A spin glass with unequal bonds on the diamond lattice, repeating every 16 sites

The infinite diamond lattice has sites (0,0,0), (1,1,1), repeated with periods (2,2,0), (2,0,2) and (0,2,2), with metric R² = x² + y² + z². Spins σ = ±1 have H = −Σ J σσ′, with bonds on the pairs at R² = 3. The couplings have periods (4,4,0), (4,0,4) and (0,4,4). A cell's sites are a (0,0,0), b (2,2,0), c (1,1,1), d (3,3,1), e (2,0,2), f (0,2,2), g (4,2,2), h (2,4,2), i (3,1,3), j (1,3,3), k (5,3,3), l (3,5,3), m (2,2,4), n (4,4,4), o (3,3,5), p (5,5,5). Two letters name a bond, which may cross into the next cell. Unless listed, J = 1.

Sample 1: J = −1 on ai, cf, ek, gi, gp, hj, im; J = −2 on bk, kn, mp; J = 2 on ac, mo; J = −3 on bl, ce; J = 3 on bd, dh, fl, jm, ln.
Sample 2: J = −1 on ac, bc, bd, fj, np; J = −2 on no; J = 2 on gi, gk, hp, kn, ln, mo; J = 3 on aj, cf, dg, eo, fo, hj, jm.
Sample 3: J = −1 on ac, dh, ei, fl, im, jm, mo, mp, no; J = −2 on ad, aj, ce; J = 2 on ai, bc, bd, fo, gi, hl, hp, kn, ln; J = −3 on fj; J = 3 on bl, dg, gp.
Sample 4: J = −1 on bk, eo, ln, mp; J = −2 on fj; J = 2 on cf, dg, dh, fl, mo; J = −3 on gp, hj, no; J = 3 on bd, bl, ei, fo, gi, gk, im.

Bound each sample's ground-state energy per cell, E₀, over all configurations of the infinite lattice.

Per cell, E = −S + 2W, where S is the sum of the strengths |J|, and W is that sum over the broken (positive) terms. A loop with a negative product of J is frustrated: it must break a bond. If such loops are weighted so that those through each term add to at most its strength, their total weight is at most W. Those tried here repeat no letter, and loops must close in the infinite lattice.

Sample 1 has S = 51. Its shortest candidates have 6 terms (acbkgi, aceomj, acflhd, acfomi, adbkei, adblfj, adhpmi, aieofj, bcfonk, bkeofl, bkgphl, ceimjf, dgimjh, dgknlh, ekgpmo, fjhpno, fjmpnl, flhpmo, gimonk, hjmonl), and the best weights give W ≥ 17/3. Breaking eo in every cell, fj, hl in 2/3 of the cells and ad, ai, bk, dg, fo, gi, im, no, np in 1/3 of the cells would pay for these, but gives acblnomj only 1/3 of a break. Allowing up to 8, 10 terms (40, 180 candidates) gives 29/5, 6.
The certificate puts weight 1 on dgimjh, fjmpnl; 1/2 on aceomj, adbkei, bkgphl, bcfonk, ekgpmo, flhpmo, acblnomj, adbknlfcei. So E₀ ≥ −51 + 2·6 = −39.
Setting σ = −1 only on e, f, i, l, n, p, and reversing all spins with each step of (4,0,4), breaks ai, eo, fj, hj, hl, no, so W = 6 and E₀ = −39. The shortest loops proved 94% of W. A ground state can break terms with spare strength only at zero density, and here these are ac, bd, bl, ce, dh, fl, kn, ln.

Sample 2 has S = 53. Its shortest candidates have 6 terms (acekgd, aceomj, acflhd, acfomi, adbkei, aieofj, bcfjhd, ceimjf, eimpnk, fjhpno, gimonk, hjmonl), and the best weights give W ≥ 13/3. Breaking fj in every cell, ek, mo in 2/3 of the cells and ac, ad, hl, im in 1/3 of the cells would pay for these, but gives acflnkgd only 2/3 of a break. Allowing up to 8 terms (36 candidates) gives 5.
The certificate puts weight 1 on fjhpno, hjmonl, acekgpmj, adblfoei, bcfomigk. So E₀ ≥ −53 + 2·5 = −43.
Setting σ = +1 only on a, b, o, p, and reversing all spins with each step of (4,0,4) or (0,4,4), breaks ad, fj, mo, mp, so W = 5 and E₀ = −43. The shortest loops proved 87% of W. Strength is spare on aj, cf, dg, dh, eo, gi, hj, hp, jm, kn, ln.

Sample 3 has S = 52. Its shortest candidates have 6 terms (acbkgi, acekgd, aceomj, acfomi, aieofj, aigphj, bcfonk, bdhpnk, bkeofl, ceimjf, dgimjh, dgknlh, eimpnk, flhpmo, gimonk, hjmonl), and the best weights give W ≥ 5. Breaking bk, ei, gk, hj, mo in every cell would pay for these, but gives acblhpgi no break. Allowing up to 8 terms (40 candidates) gives 6.
The certificate puts weight 1 on aigphj, dgknlh; 1/2 on aceomj, bkeofl, bcfonk, ceimjf, eimpnk, flhpmo, acblhpgi, aigpnofj. So E₀ ≥ −52 + 2·6 = −40.
Setting σ = +1 only on a, e, f, m, o breaks ai, cf, dh, ek, mo, so W = 6 and E₀ = −40. The shortest loops proved 83% of W. Strength is spare on ad, bc, bd, bl, ce, dg, fj, gp, ln.

Sample 4 has S = 58. Its shortest candidates have 6 terms (acbkgi, acblhj, aceomj, adbkei, adblfj, adhpmi, bceonl, bdhpnk, ceimjf, ceknlf, dgimjh, dgknlh, eigpno, eimpnk, ekgpmo, fjhpno, fjmpnl, flhpmo, gimonk, hjmonl), and the best weights give W ≥ 6.
The certificate puts weight 1 on acbkgi, adblfj, ceimjf, eigpno, flhpmo, gimonk. So E₀ ≥ −58 + 2·6 = −46.
Setting σ = +1 only on j, n, p breaks aj, bk, eo, hp, jm, kn, so W = 6 and E₀ = −46. Strength is spare on bd, bl, cf, dg, dh, ei, ek, fo, gk, gp, hj, im, ln, no.

All this took 0.8 s.